Barta's bound for the XXZ model on a ring of 11

For 11 spins 1/2, H = Σ (−SᵢˣSⱼˣ − SᵢʸSⱼʸ + SᵢᶻSⱼᶻ) over 11 bonds: 1–2, 1–11, 2–3, 3–4, 4–5, 5–6, 6–7, 7–8, 8–9, 9–10, 10–11. Bound the lowest energy E with total Sᶻ = 1/2, and the step from E to the lowest energy with Sᶻ = 3/2.

Bounds are rounded outwards (lower ones down, upper ones up) unless marked “about”. Errors and the step's range come from the printed bounds.

Every exchange element is −1/2, though the graph has odd loops, so E ≥ min Hψ/ψ for any ψ > 0 on the 462 configurations with 5 spins down. If a counts antiparallel bonds, ψ = 1 has Hψ/ψ = 2.75 − a. As a is at most 10 and averages 11×2×5×6/(11×10) = 6, −7.25 ≤ E ≤ −3.250.

Take ψ = tᵃ with t = 1.41. Exchanging an antiparallel bond's spins adds −½t^(the change in a) to the diagonal energy. The worst configuration at each a:
a | configurations | down spins of the worst | Hψ/ψ
10 | 11 | {1,3,5,7,9} | −2.25 − ½(2 + 8t⁻²) ≥ −5.262
8 | 110 | {1,2,5,7,9} | −1.25 − ½(2t² + 2 + 4t⁻²) ≥ −5.245
6 | 220 | {1,2,5,6,9} | −0.25 − ½(4t² + 2) ≥ −5.227
4 | 110 | {1,2,3,6,7} | 0.75 − ½(4t²) ≥ −3.227
2 | 11 | {1…5} | 1.75 − ½(2t²) ≥ −0.239
So E ≥ −5.262. Raising t worsens the row a = 8, and lowering it a = 10. Numerically, those values of a hold 50% and 40% of the true state's weight.

For comparison, H is half the sum of the stars of 2 bonds around every site, with the minima −(2 + 2)/4, so E ≥ ½(−11×1) = −5.5.

The eigenvector certifies −4.84895 ≤ E ≤ −4.84894. Barta's and Rayleigh's bounds, each optimized, with parameters counted after symmetry and errors relative to that upper end:
  tᵃ (1 parameter): −5.251 (8.3%) and −4.710 (2.9%)
  + pairs at distance 2 (2 parameters): −5.139 (6.0%) and −4.797 (1.1%)
  + all pairs (4 parameters): −4.904 (1.1%) and −4.8478 (0.024%)
Rayleigh's best t is about 1.704, and at its unrounded value Barta's bound is about −7.1.

With 4 spins down, such functions give [−4.14, −4.1173]. So by them alone the step lies between −4.14 + 4.8478 = 0.7078 and −4.1173 + 4.904 = 0.7867. That sector's eigenvector certifies [−4.11749, −4.11748], and the two eigenvectors narrow the difference to [0.73145, 0.73147].